A donor with mass ratio 0.25, m = 1: a lower bound from the local energy, built term by term

An electron moves at distance r from a charge 1 fixed at the origin, and at distance ρ from the z axis. Its mass is 0.25 along z and 1 across, so throughout, the z terms of ∇² and of products of gradients are divided by 0.25. E is the lowest level with angular momentum 1 about the z axis. In the crystal's effective atomic units
  H = −∇²/2 + V, with V = −1/r.
A large variational calculation gives E ≈ −0.0893323 (computed), and the continuum for this symmetry starts at 0. The task is to prove a lower bound without a basis set.

The configurations are 0 ≤ ρ ≤ r. The lowest state is unique and has no nodes beyond those that its symmetry forces, so it is χ times a function of r and ρ, where χ = x + iy. As ∇²χ = 0, ∇²(χf) = χΔf, where Δf = ∇²f + 2∇χ·∇f/χ. Then
  |∇r|² = 4 − 3ρ²/r², |∇ρ|² = 1, ∇r·∇ρ = ρ/r, Δr = 4/r + 3ρ²/r³, Δρ = 3/ρ.

The local energy of φ = χ exp(−S) is
  W = Hφ/φ = V + ΔS/2 − |∇S|²/2.
For any state ψ of this form, integration by parts gives ⟨ψ|H − W|ψ⟩ = ∫|∇ψ − ψ∇φ/φ|²/2 ≥ 0, so E ≥ inf W (Barta's inequality). Here S must be finite inside the region. It may have cusps, but no kink across a surface, which would add a delta function to W. W is concave in the coefficients of S, so optimizing them is a convex problem with one constraint for each configuration, and only a few constraints are active. Adding a multiple of f to S changes W at the rate Δf/2 − ∇S·∇f. It can raise the best bound by at most its coefficient times the sum of these rates, weighted by the active constraints' Lagrange multipliers. Limits are for ε → 0⁺. Where W diverges, the constraint is that its leading coefficient is not negative, and the rates are those of that coefficient. The rates use the printed coefficients. Multipliers and optimized values are only computed. The multipliers add up to 1, apart from those where W diverges, and negligible ones are left out. “Proved” means that W ≥ the bound, with its denominators cleared, was verified rigorously for all configurations by Bernstein subdivision. Proved bounds are rounded down, and the gaps and their percentages come from the bounds and E as printed.

Start with S = αr, for which
  W = (2α − 1)/r + 3αρ²/(2r³) − 2α² + 3α²ρ²/(2r²).
With α = 0.5, E ≥ −0.5 is proved, which leaves a gap of 0.41 to the computed E.
At the optimum, the active constraints are:
  (1) r = 5, ρ = 0 (along the axis): W = −2α² + 2α/5 − 1/5, multiplier 1
  (2) r = ε, ρ = 0 (at the origin, along the axis): εW → 2α − 1, multiplier 0.8
Constraint (1) lies on ρ = 0, where
  W = (2α − 1)/r − 2α².

Each new term comes from a scan of simple ones, with constants sized from the variational wave function. Every candidate in turn is added, with all the coefficients roughly optimized, and one is picked by how much of the gap it closes, with a penalty for a long Δf. The other candidates shown are sampled afterwards, favouring those that gain, but leaving out any that beat it or nearly tie. Pairs of the candidates shown are tried too, though some may be skipped. A pair is kept only if it looks clearly better than those tried that include the term picked and have no tiny coefficient. The search also tries dropping a term that it added earlier, or changing any constant in it. These tries are reported only when they are adopted.

Round 1. About 70 candidates are tried for a term βf, including these:
  f = ρ²/(r(20 + r)), Δf = 8/(r(20 + r)) − 9ρ⁴/(r⁵(20 + r)) − 9ρ⁴/(r⁴(20 + r)²) + 8ρ²/(r(20 + r)³) − 6ρ⁴/(r³(20 + r)³).
  f = ln(10 + ρ²), Δf = 8/(10 + ρ²) − 4ρ²/(10 + ρ²)².
  f = ρ, Δf = 3/ρ. It makes εW → 3β/2 at r = 5 + ε, ρ = ε, so β ≥ 0.
  f = ρ²/(2 + r)², Δf = 8/(2 + r)² − 16ρ²/(r(2 + r)³) − 6ρ⁴/(r³(2 + r)³) − 18ρ⁴/(r²(2 + r)⁴) + 24ρ²/(2 + r)⁴.
With all the coefficients optimized again:
  f | rates at (1), (2) | weighted sum | best β | bound
  ρ²/(r(20 + r)) | 0.032, 0.2 | 0.19 | 2.3 | −0.19
  ln(10 + ρ²) | 0.4, 0 | 0.4 | no gain (meaning under about 1% of what is left to gain)
  ρ | +∞, +∞ | +∞ | 0.27 | −0.11
  ρ²/(2 + r)² | 0.082, 0 | 0.082 | no gain
Keep ρ, so that S = αr + βρ.
With β = 0.26 and α = 0.177, E ≥ −0.1078 is proved, which leaves a gap of 0.018.
At the optimum, the active constraints are:
  (1) r = 2/ε, ρ = 1/ε (far away, at 30° to the axis): W → −13α²/8 − αβ/2 − β²/2, multiplier 1
  (2) r = 1.09ε, ρ = ε (at the origin, at 67° to the axis): the coefficient of 1/ε in W, multiplier 0.23

Round 2. About 70 candidates are tried for a term γf, including these:
  f = r²ρ²/(200 + r²), Δf = 8r²/(200 + r²) + 24ρ²/(200 + r²) − 56r²ρ²/(200 + r²)² + 24ρ⁴/(200 + r²)² + 32r⁴ρ²/(200 + r²)³ − 24r²ρ⁴/(200 + r²)³. It makes ε²W → −2γ² at r = 1/ε, ρ = 1/ε, so γ = 0.
  f = ln(20 + ρ), Δf = 3/(ρ(20 + ρ)) − 1/(20 + ρ)².
  f = ρ⁴/(20 + r)⁴, Δf = 24ρ²/(20 + r)⁴ − 48ρ⁴/(r(20 + r)⁵) − 12ρ⁶/(r³(20 + r)⁵) − 60ρ⁶/(r²(20 + r)⁶) + 80ρ⁴/(20 + r)⁶.
  f = rρ²/(200 + r²), Δf = 8r/(200 + r²) + 8ρ²/(r(200 + r²)) + 3ρ⁴/(r³(200 + r²)) − 40rρ²/(200 + r²)² + 12ρ⁴/(r(200 + r²)²) + 32r³ρ²/(200 + r²)³ − 24rρ⁴/(200 + r²)³.
  f = ρ⁴/(r³(20 + r)), Δf = 24ρ²/(r³(20 + r)) + 12ρ⁴/(r⁵(20 + r)) − 45ρ⁶/(r⁷(20 + r)) + 12ρ⁴/(r⁴(20 + r)²) − 21ρ⁶/(r⁶(20 + r)²) + 8ρ⁴/(r³(20 + r)³) − 6ρ⁶/(r⁵(20 + r)³).
  f = ρ²/(r(20 + r)).
With all the coefficients optimized again:
  f | rates at (1), (2) | weighted sum | best γ | bound
  ln(20 + ρ) | 0, 0.075 | 0.017 | 0.48 | −0.1010
  ρ⁴/(20 + r)⁴ | 0, 0 | 0 | no gain
  rρ²/(200 + r²) | −0.17, 0 | −0.17 | −0.036 | −0.1023
  ρ⁴/(r³(20 + r)) | 0, 0.043 | 0.0099 | no gain
  ρ²/(r(20 + r)) | 0, 0.037 | 0.0085 | 0.17 | −0.1063
Keep ln(20 + ρ), so that S = αr + βρ + γ ln(20 + ρ).
With γ = 0.5, β = 0.22 and α = 0.185, E ≥ −0.1015 is proved, which leaves a gap of 0.012.
At the optimum, the active constraints are:
  (1) r = 6.55, ρ = 5.01 (at 50° to the axis): multiplier 0.93
  (2) r = 9, ρ = 6.6 (at 47° to the axis): multiplier 0.05
  (3) r = 0.349, ρ = 0.3 (at 59° to the axis): multiplier 0.02

Round 3. About 70 candidates are tried for a term δf, including these:
  f = ρ²/(5 + ρ), Δf = 8/(5 + ρ) − 7ρ/(5 + ρ)² + 2ρ²/(5 + ρ)³.
  f = ρ⁴/r³, Δf = 24ρ²/r³ + 12ρ⁴/r⁵ − 45ρ⁶/r⁷.
  f = r²/(200 + r²), Δf = 1600(400 − 2r² + 3ρ²)/(200 + r²)³.
  f = ρ³/(2 + r)², Δf = 15ρ/(2 + r)² − 20ρ³/(r(2 + r)³) − 6ρ⁵/(r³(2 + r)³) − 18ρ⁵/(r²(2 + r)⁴) + 24ρ³/(2 + r)⁴.
  f = ρ⁴/(2 + r)³, Δf = 24ρ²/(2 + r)³ − 36ρ⁴/(r(2 + r)⁴) − 9ρ⁶/(r³(2 + r)⁴) − 36ρ⁶/(r²(2 + r)⁵) + 48ρ⁴/(2 + r)⁵.
With all the coefficients optimized again:
  f | rates at (1), (2), (3) | weighted sum | best δ | bound
  ρ²/(5 + ρ) | −0.037, −0.10, 0.67 | −0.026 | no gain
  ρ⁴/r³ | 0.63, 0.47, 8.6 | 0.78 | 0.0049 | −0.0989
  r²/(200 + r²) | −0.0049, −0.015, 0.038 | −0.0045 | no gain
  ρ³/(2 + r)² | 0.16, 0.13, 0.32 | 0.16 | 0.043 | −0.0953
  ρ⁴/(2 + r)³ | 0.20, 0.18, 0.065 | 0.20 | 0.033 | −0.0963
Keep ρ³/(2 + r)², so that S = αr + βρ + γ ln(20 + ρ) + δρ³/(2 + r)².
With δ = 0.04, γ = 2.7, β = 0.082 and α = 0.2013, E ≥ −0.0955 is proved, which leaves a gap of 0.0062.

So far, S = 0.2013r + 0.082ρ + 2.7 ln(20 + ρ) + 0.04ρ³/(2 + r)²
gives E ≥ −0.0955. The gap is 1.5% of the first one, and 6.9% of the binding energy. Optimized, all the terms give −0.0953, and leaving out one that was added earlier would give:
  without ρ: −0.0956
  without ln(20 + ρ): −0.1059

The search went further. Those steps are left out, as each gained little or was not proved, but they did lead to a better bound. The best one proved is E ≥ −0.0953, which leaves a gap of 0.0060, and comes from
  S = 0.202r + 4.36 ln(20 + ρ) + 0.045ρ³/(2 + r)² + 0.03rρ²/(200 + r²).